Delsarte–Yudin and Cohn–Woo three-point bounds for 42 particles on the sphere S³ with the inverse-cube repulsion 1/r³

N = 42 classical particles lie on the unit sphere in ℝ⁴, and r is the chord between two. The energy E sums 1/r³ over all 861 pairs, and E₀ is its minimum.

Bounds are rounded outwards (lower ones down, upper ones up). The percentages that pairs and triples leave or close come from the printed bounds.

With t = x·y = 1 − r²/2, a pair has f(t) = 1/(2 − 2t)^(3/2). The zonal polynomials of S³ are P₁ = t, P₂ = (4t² − 1)/3, P₃ = 2t³ − t, P₄ = (16t⁴ − 12t² + 1)/5, P₅ = (16t⁵ − 16t³ + 3t)/3, P₆ = (64t⁶ − 80t⁴ + 24t² − 1)/7, P₇ = 16t⁷ − 24t⁵ + 10t³ − t, … By the addition theorem, each structure factor S_k = 1 + (1/21) Σ_pairs P_k(t) is a sum of squares. For h = Σ c_k P_k,
E = 882 c₀ − 21 h(1) + Σ_pairs (f − h) + 21 Σ_(k≥1) c_k S_k,
so E₀ ≥ 882 c₀ − 21 h(1) if h ≤ f and c₁, c₂, … ≥ 0.

Where should h touch f? The uniform moments are ⟨t^j⟩ = 0, 1/4, 0, 1/8, 0, 5/64, 0, 7/128, … If S₁ to S_m vanished, a particle's 41 partners would have Σ t^j = 42⟨t^j⟩ − 1 = −1, 19/2, −1, 17/4, −1, 73/32, −1, 83/64, … up to j = m. Rule m, the Gauss or Radau quadrature for these sums, puts w partners at each root t of a polynomial. As f's derivatives are nonnegative, its Hermite interpolant there is an h ≤ f. Each has c_k ≥ 0, and proves E₀ ≥ 21 Σ w f. The last column is the rule's own 1 + Σ w P_(m+1)(t), which no real configuration can make negative. All entries are calculated from the unrounded t and w.
m | polynomial | t (w) | f(t) | lower bound | S_(m+1)
1 | 41t + 1 | −0.024 (41) | 0.3410 | 293 | −13
2 | (t + 1)(80t − 17) | −1 (8.01), 0.213 (32.99) | 0.1250, 0.5059 | 371 | −13
3 | 74t² + 6t − 17 | −0.522 (19.81), 0.440 (21.19) | 0.1884, 0.8447 | 454.2 | −6.4
4 | (t + 1)(102t² − 22t − 17) | −1 (2.75), −0.314 (21.94), 0.530 (16.31) | 0.1250, 0.2346, 1.098 | 491.2 | −6.0
5 | 28t³ + 6t² − 12t − 1 | −0.733 (9.24), −0.081 (19.49), 0.600 (12.26) | 0.1550, 0.3144, 1.396 | 518.3 | −2.6
6 | (t + 1)(176t³ − 6t² − 66t + 1) | −1 (1.1), −0.603 (11.51), 0.015 (17.51), 0.622 (10.88) | 0.1250, 0.1742, 0.3617, 1.522 | 525.94 | −0.60
7 | 96t⁴ + 80t³ − 42t² − 30t + 1 | −0.929 (2), −0.561 (11.36), 0.032 (16.93), 0.625 (10.71) | 0.1319, 0.1813, 0.3712, 1.538 | 526.67 | 5.1
At m = 8, the rule has a root outside (−1, 1). Rule 7 has S₉ = 2.9, S₁₀ = −2.6, S₁₁ = 0.68, S₁₂ = 1.1, S₁₃ = 0.96. Imposing S_k ≥ 0 up to k = 24 gives 527.07.

For an explicit h of degree 7, round the nodes to −0.9, −0.9, −0.6, −0.6, 0, 0, 0.6, 0.6 (doubled where h is tangent). Calculated unrounded and shown to 5 decimals, f's divided differences are
order 0: 0.135, 0.135, 0.17469, 0.17469, 0.35355, 0.35355, 1.39754, 1.39754
order 1: 0.10658, 0.13232, 0.16377, 0.2981, 0.53033, 1.73998, 5.24078
order 2: 0.08581, 0.10485, 0.22388, 0.38705, 2.01609, 5.83467
order 3: 0.06348, 0.13225, 0.27195, 1.35753, 6.36431
order 4: 0.07641, 0.15522, 0.90465, 4.17231
order 5: 0.08757, 0.49962, 2.72305
order 6: 0.2747, 1.48229
order 7: 0.80506
h = 0.135 + 0.10658(t + 0.9) + 0.08581(t + 0.9)² + 0.06348(t + 0.9)²(t + 0.6) + 0.07641(t + 0.9)²(t + 0.6)² + 0.08757(t + 0.9)²(t + 0.6)²t + 0.2747(t + 0.9)²(t + 0.6)²t² + 0.80506(t + 0.9)²(t + 0.6)²t²(t − 0.6)
= 0.35355 + 0.53033t + 0.57372t² + 0.48157t³ + 0.94955t⁴ + 2.14341t⁵ + 2.20685t⁶ + 0.80506t⁷
= 0.78809 + 1.61704 P₁ + 1.89543 P₂ + 1.6647 P₃ + 1.15878 P₄ + 0.62831 P₅ + 0.24137 P₆ + 0.05032 P₇.
Here f − h = (t + 0.9)²(t + 0.6)²t²(t − 0.6)² f⁽⁸⁾(ξ)/40320 ≥ 0, h(1) = 8.04404 and E₀ ≥ 526.1.

Could real particles follow rule 7? Call its shells A, B, C, D. The polynomials ℓ_a = Σ ℓ_ak P_k that are 1 on shell a and 0 on the others are 0.0232 − 0.2755 P₁ + 0.1307 P₂ − 0.9084 P₃, 0.3348 − 0.3488 P₁ + 0.7892 P₂ + 1.9308 P₃, 0.3235 − 0.267 P₁ − 1.9212 P₂ − 1.4802 P₃, 0.3185 + 0.8913 P₁ + 1.0013 P₂ + 0.4578 P₃. Sums of their products would be uniform averages, so a pair in shell c, at t, would carry 42 Σ ℓ_ak ℓ_bk P_k(t)/n_k − ℓ_a(1)δ_bc − ℓ_b(1)δ_ac triangles with the other sides a and b, where n_k = 1, 4, 9, 16 counts harmonics. The table uses the unrounded t and ℓ, and takes each triangle on one of its sides.
ab on c | Gram determinant | count
AA on A | −3.196 | −0.057
AB on A | −2.01 | 0.187
AC on A | −0.673 | −0.401
AD on A | −0.038 | 1.275
BB on A | −1.077 | −0.714
BC on A | −0.146 | 2.921
BD on A | 0.083 | 8.961
CC on A | 0.133 | 13.905
CD on A | −0.292 | 0.507
DD on A | −1.37 | −0.036
BB on B | −0.296 | 0.865
BC on B | 0.39 | 5.176
BD on B | 0.374 | 4.44
CC on B | 0.682 | 6.654
CD on B | 0.272 | 4.586
DD on B | −0.533 | 0.099
CC on C | 0.997 | 5.207
CD on C | 0.609 | 4.615
DD on C | 0.243 | 2.956
DD on D | 0.317 | 4.934
The count is negative for AA on A, AC on A, BB on A and DD on A. The count is positive, although a negative determinant forbids the triangle, for AB on A, AD on A, BC on A, CD on A, BB on B and DD on B.

For three distinct particles x, y, z let u = x·y, v = x·z, p = y·z − uv and q = (1 − u²)(1 − v²). The zonal polynomials of the azimuths about x become Q₀ = 1, Q₁ = p, Q₂ = (3p² − q)/2, Q₃ = (5p³ − 3pq)/2, Q₄ = (35p⁴ − 30p²q + 3q²)/8, Q₅ = (63p⁵ − 70p³q + 15pq²)/8, … Averaged over triples, M_k[i, j] = 40⟨u^i v^j Q_k⟩ + ⟨u^(i+j) (1 − u²)^k⟩ is positive semidefinite, by the same addition theorem, and the Gram determinant requires q ≥ p². A semidefinite program adds this up to total degree D, and interval arithmetic verifies its bound.
D | moments | nearest shells t (w) with w > 0.06, uncertified | lower bound | seconds
14 | 146 | …, −0.42 (1), −0.12 (7.2), 0.09 (11.1), 0.59 (0.7), 0.63 (9.8) | 527.19 | 3.5
16 | 203 | …, −0.13 (7.6), 0.05 (7), 0.18 (4.4), 0.63 (9.9), 0.66 (0.4) | 527.77 | 19

The best of 1000 numerical descents has, numerically, 4 kinds of site (24 + 12 + 4 + 2), with t from −1 to 0.685. Its verified energy gives 527.77 ≤ E₀ ≤ 530.61. Pairs alone leave 0.67% of the upper bound. Triples close 3.4% of that at D = 14 and 19.8% at D = 16, leaving 0.54%.

At D = 16 the gain over pairs (uncertified) falls to 56% without M₁, 82% without M₂, 72% without M₃, 92% without M₄ and 95% without M₅. It stays above 95% without any one of q ≥ p² and M₀. These tests don't cover the other constraints. S₁ to S₁₀ are 0, 0, 0, 0.00010, 0, 0.013, 0.19, 5.4, 0.57, 0.40 in the relaxed optimum (where 0 means under 10⁻⁴) and 0, 0.00077, 0.00086, 0.015, 0.00069, 0.046, 0.67, 4.5, 0.56, 0.67 in the trial. On the trial, the certificate's slack comes from penalized triangles (65%), M₂ (12%), M₄ (7%) and smaller terms (16%). No pair's slack can exceed the gap, so interval bounds on it show that a ground state has every r ≥ 0.42.